Building Bazley's bound for ¹Σ⁺, ³Σ⁺, ³Π and ¹Π in LiHe³⁺ at R = 1 bohr

Two electrons move in the continuum around fixed nuclei: Li and He are a distance R apart, where R = 1. In atomic units Ĥ = h₁ + h₂ + 1/r₁₂, with h = −∇²/2 − 3/r_Li − 2/r_He. Energies omit the nuclear repulsion, 6/1 = 6. The point group is C∞v, of whose rotations about the z axis only multiples of 45° are used to sort the states. In each of the sectors ¹Σ⁺ (totally symmetric), ³Σ⁺, ³Π (transforming like x) and ¹Π, the levels are E₀ ≤ E₁ ≤ …, with each multiplet counted once. Which configurations carry the lower bound on E₀?

Bounds are rounded outwards (lower ones down, upper ones up). Gaps and percentages come from the printed numbers.

The states of h below −0.6 are counted by the eigenvalues above 1 of its Birman–Schwinger kernel. Expanding that in 1300 Sturmians, with a bound on the rest, shows that eigenvalue number 31 is at most 0.946, so there are only 30: 10×σ + 6×π + 3×δ + φ. Gaussian orbitals |i⟩ approximate those, and 6×σ + 4×π + δ more, marked °, allow for correlation. Bounds on their residuals prove h ≥ Σ eᵢ|i⟩⟨i| − 0.6(1 − P), where P projects on all 46. These are the main ones used below, with their radius about the centre of charge, their mean inverse distance from each kind of centre (which shows where they sit) and their e:

orbital | √⟨r²⟩ | ⟨1/r_Li⟩ | ⟨1/r_He⟩ | e
1σ | 0.647 | 2.83 | 1.24 | −6.653
2σ | 0.946 | 1.34 | 2.09 | −4.098
1π | 1.35 | 0.94 | 0.84 | −2.567
3σ | 1.84 | 0.85 | 0.61 | −2.177
4σ | 2.4 | 0.56 | 0.68 | −1.566
2π | 2.2 | 0.57 | 0.58 | −1.425
3π | 3.1 | 0.46 | 0.43 | −1.221
6σ | 3.7 | 0.42 | 0.34 | −1.081
7σ | 4.6 | 0.31 | 0.35 | −0.845
6π | 5.4 | 0.27 | 0.26 | −0.710
7π° | 3.5 | 0.60 | 0.47 | −0.312
12σ° | 3.2 | 0.78 | 0.81 | −0.295
8π° | 2.3 | 0.84 | 1.27 | −0.122
13σ° | 2.6 | 0.84 | 1.74 | −0.007
10π° | 1.1 | 2.04 | 0.99 | 2.770
15σ° | 0.97 | 1.98 | 2.14 | 2.997
16σ° | 0.96 | 4.77 | 1.08 | 4.222

Without repulsion a configuration has its bare energy, the sum of its e. A state with an electron outside P is only known to lie above −6.653 − 0.6 = −7.253, a ceiling on every bound from these orbitals. Bazley's projection restores part of the repulsion: by Cauchy–Schwarz, 1/r₁₂ is at least the operator that is (Q r₁₂ Q)⁻¹ on a set Q of configurations and 0 elsewhere, so that replacement lowers every level. A bound is set either by an eigenvalue of the matrix inside Q or by something left outside. Q starts from the lowest configuration. Each later step adds the lowest one outside if that holds the bound down, and otherwise the one that gains most at that step. The first few give a certificate: with their bare energies D on a diagonal and a rounded matrix M ≥ Q r₁₂ Q, completing squares in D + M⁻¹ − x leaves as many negative ones as there are eigenvalues below x. That is done with the exact M⁻¹ and shown rounded, without terms under 0.0005, and rounding M and x can leave it a little below the table's row for the same configurations. The conclusions use each table's last row, and not these short certificates.

¹Σ⁺ has 16·17/2 (σ⊗σ) + 10·11/2 (π⊗π) + 4·5/2 (δ⊗δ) + 1·2/2 (φ⊗φ) = 202 configurations. From above, 256 correlated Gaussians give −11.6743, which leaves 1.6317 to recover from bare (1σ)².

added to Q | its bare energy | bound set by | E₀ ≥ | recovered
(1σ)² | −6.653 − 6.653 = −13.306 | Q's matrix | −11.995 | 80.3%
1σ 3σ | −6.653 − 2.177 = −8.830 | Q's matrix | −11.964 | 82.2%
1σ 2σ | −6.653 − 4.098 = −10.751 | Q's matrix | −11.942 | 83.6%
1σ 16σ° | −6.653 + 4.222 = −2.431 | Q's matrix | −11.924 | 84.7%
(2σ)² | −4.098 − 4.098 = −8.196 | Q's matrix | −11.905 | 85.9%
1σ 6σ | −6.653 − 1.081 = −7.734 | Q's matrix | −11.896 | 86.4%
1σ 12σ° | −6.653 − 0.295 = −6.948 | Q's matrix | −11.886 | 87.0%
all 202 |  | Q's matrix | −11.750 | 95.4%

For the first three, with x = −11.945:

rows of M | rows of M⁻¹, to four decimals | diagonal of D + M⁻¹ − x
0.764  −0.192  −0.155 | 1.3865  0.1440  0.2040 | 0.0255
−0.192  1.731  0.083 | 0.1440  0.5950  −0.0272 | 3.7100
−0.155  0.083  0.995 | 0.2040  −0.0272  1.0391 | 2.2331

The quadratic form is about 3.710(v₂ + 0.039v₁ − 0.007v₃)² + 2.233(v₃ + 0.092v₁)² + 0.0011v₁². Outside Q nothing is below 1σ 4σ at −8.219, so E₀ ≥ −11.945, against the table's −11.942.

³Σ⁺ has 16·15/2 (σ⊗σ) + 10·9/2 (π⊗π) + 4·3/2 (δ⊗δ) = 171 configurations. From above, 256 correlated Gaussians give −9.8628, which leaves 0.8882 to recover from bare 1σ 2σ.

added to Q | its bare energy | bound set by | E₀ ≥ | recovered
1σ 2σ | −6.653 − 4.098 = −10.751 | Q's matrix | −9.957 | 89.4%
2σ 3σ | −4.098 − 2.177 = −6.275 | Q's matrix | −9.948 | 90.4%
1σ 4σ | −6.653 − 1.566 = −8.219 | Q's matrix | −9.939 | 91.4%
2σ 15σ° | −4.098 + 2.997 = −1.101 | Q's matrix | −9.933 | 92.1%
1σ 12σ° | −6.653 − 0.295 = −6.948 | Q's matrix | −9.929 | 92.5%
1σ 13σ° | −6.653 − 0.007 = −6.660 | Q's matrix | −9.924 | 93.1%
1σ 7σ | −6.653 − 0.845 = −7.498 | Q's matrix | −9.917 | 93.9%
all 171 |  | Q's matrix | −9.874 | 98.7%

For the first three, with x = −9.94:

rows of M | rows of M⁻¹, to four decimals | diagonal of D + M⁻¹ − x
1.260  −0.188  −0.206 | 0.8147  0.0696  0.0651 | 0.0037
−0.188  2.064  0.147 | 0.0696  0.4925  −0.0240 | 4.1575
−0.206  0.147  2.421 | 0.0651  −0.0240  0.4200 | 2.1410

The quadratic form is about 4.158(v₂ + 0.017v₁ − 0.006v₃)² + 2.141(v₃ + 0.031v₁)² + 0.0005v₁². Outside Q nothing is below 1σ 3σ at −8.830, so E₀ ≥ −9.94, against the table's −9.939.

³Π has 16·10 (σ⊗π) + 10·4 (π⊗δ) + 4·1 (δ⊗φ) = 204 configurations. From above, 256 correlated Gaussians give −8.4396, which leaves 0.7804 to recover from bare 1σ 1π.

added to Q | its bare energy | bound set by | E₀ ≥ | recovered
1σ 1π | −6.653 − 2.567 = −9.220 | Q's matrix | −8.524 | 89.2%
1σ 3π | −6.653 − 1.221 = −7.874 | Q's matrix | −8.509 | 91.1%
1π 3σ | −2.567 − 2.177 = −4.744 | Q's matrix | −8.502 | 92.0%
1σ 7π° | −6.653 − 0.312 = −6.965 | Q's matrix | −8.498 | 92.5%
1σ 6π | −6.653 − 0.710 = −7.363 | Q's matrix | −8.491 | 93.4%
1σ 10π° | −6.653 + 2.770 = −3.883 | Q's matrix | −8.487 | 93.9%
2σ 2π | −4.098 − 1.425 = −5.523 | Q's matrix | −8.484 | 94.3%
all 204 |  | Q's matrix | −8.448 | 98.9%

For the first three, with x = −8.503:

rows of M | rows of M⁻¹, to four decimals | diagonal of D + M⁻¹ − x
1.436  −0.358  −0.193 | 0.7263  0.0880  0.0590 | 0.0093
−0.358  2.921  0.048 | 0.0880  0.3531  0.0000 | 0.9821
−0.193  0.048  2.306 | 0.0590  0.0000  0.4386 | 4.1976

The quadratic form is about 4.198(v₃ + 0.014v₁)² + 0.982(v₂ + 0.090v₁)² + 0.0005v₁². Outside Q nothing is below 1σ 2π at −8.078, so E₀ ≥ −8.503, against the table's −8.502.

¹Π has 16·10 (σ⊗π) + 10·4 (π⊗δ) + 4·1 (δ⊗φ) = 204 configurations. From above, 256 correlated Gaussians give −8.3333, which leaves 0.8867 to recover from bare 1σ 1π.

added to Q | its bare energy | bound set by | E₀ ≥ | recovered
1σ 1π | −6.653 − 2.567 = −9.220 | Q's matrix | −8.456 | 86.2%
1σ 3π | −6.653 − 1.221 = −7.874 | Q's matrix | −8.435 | 88.5%
1σ 10π° | −6.653 + 2.770 = −3.883 | Q's matrix | −8.423 | 89.9%
1σ 7π° | −6.653 − 0.312 = −6.965 | Q's matrix | −8.411 | 91.2%
1σ 6π | −6.653 − 0.710 = −7.363 | Q's matrix | −8.397 | 92.8%
2σ 2π | −4.098 − 1.425 = −5.523 | Q's matrix | −8.393 | 93.3%
1σ 8π° | −6.653 − 0.122 = −6.775 | Q's matrix | −8.390 | 93.6%
all 204 |  | Q's matrix | −8.355 | 97.6%

For the first three, with x = −8.424:

rows of M | rows of M⁻¹, to four decimals | diagonal of D + M⁻¹ − x
1.310  −0.406  −0.140 | 0.8155  0.1211  0.1366 | 0.0195
−0.406  2.902  −0.149 | 0.1211  0.3653  0.0737 | 0.9153
−0.140  −0.149  0.968 | 0.1366  0.0737  1.0642 | 5.6052

The quadratic form is about 5.605(v₃ + 0.024v₁ + 0.013v₂)² + 0.914(v₂ + 0.130v₁)² + 0.0006v₁². Outside Q nothing is below 1σ 2π at −8.078, so E₀ ≥ −8.424, against the table's −8.423.

Taking out of the full Q every configuration with an orbital of one symmetry lowers the bounds by:

orbitals | ¹Σ⁺ | ³Σ⁺ | ³Π | ¹Π
σ | 1.556 (to bare (1σ)²) | 0.877 (to bare 1σ 2σ) | 0.772 (to bare 1σ 1π) | 0.865 (to bare 1σ 1π)
π | 0.049 | 0.008 | 0.772 (to bare 1σ 1π) | 0.865 (to bare 1σ 1π)
δ | 0.001 | under 0.001 | 0.009 | 0.016
φ | under 0.001 | unused | under 0.001 | under 0.001

The full bounds took 21 s. In the vector that attains each (uncertified), the slack comes from the projected repulsion and from replacing h by e. Those two parts reach from the unrounded bound up to that vector's own true energy, and so need not add up to the gap to the Gaussians' upper bound. That gap is also given relative to the ionization energy (the ion's ground energy, from a separate trial function, less this level's upper bound: −6.651 + 11.674 = 5.023 for ¹Σ⁺, −6.651 + 9.862 = 3.211 for ³Σ⁺, −6.651 + 8.439 = 1.788 for ³Π, −6.651 + 8.333 = 1.682 for ¹Π).

sector | leading weights | true − projected repulsion | ⟨h₁ + h₂⟩ − bare | gap
¹Σ⁺ | (1σ)² 0.974, 1σ 2σ 0.014, 1σ 3σ 0.0050 | 1.5319 − 1.4536 = 0.0783 | 0.0059 | 0.0757 (1.5%)
³Σ⁺ | 1σ 2σ 0.994, 1σ 4σ 0.0021, 2σ 3σ 0.00063 | 0.8628 − 0.8558 = 0.0070 | 0.0053 | 0.0112 (0.35%)
³Π | 1σ 1π 0.974, 1σ 3π 0.017, 1σ 2π 0.0026 | 0.7350 − 0.7291 = 0.0059 | 0.0033 | 0.0084 (0.47%)
¹Π | 1σ 1π 0.946, 1σ 3π 0.037, 1σ 2π 0.0061 | 0.8017 − 0.7807 = 0.0210 | 0.0037 | 0.0217 (1.3%)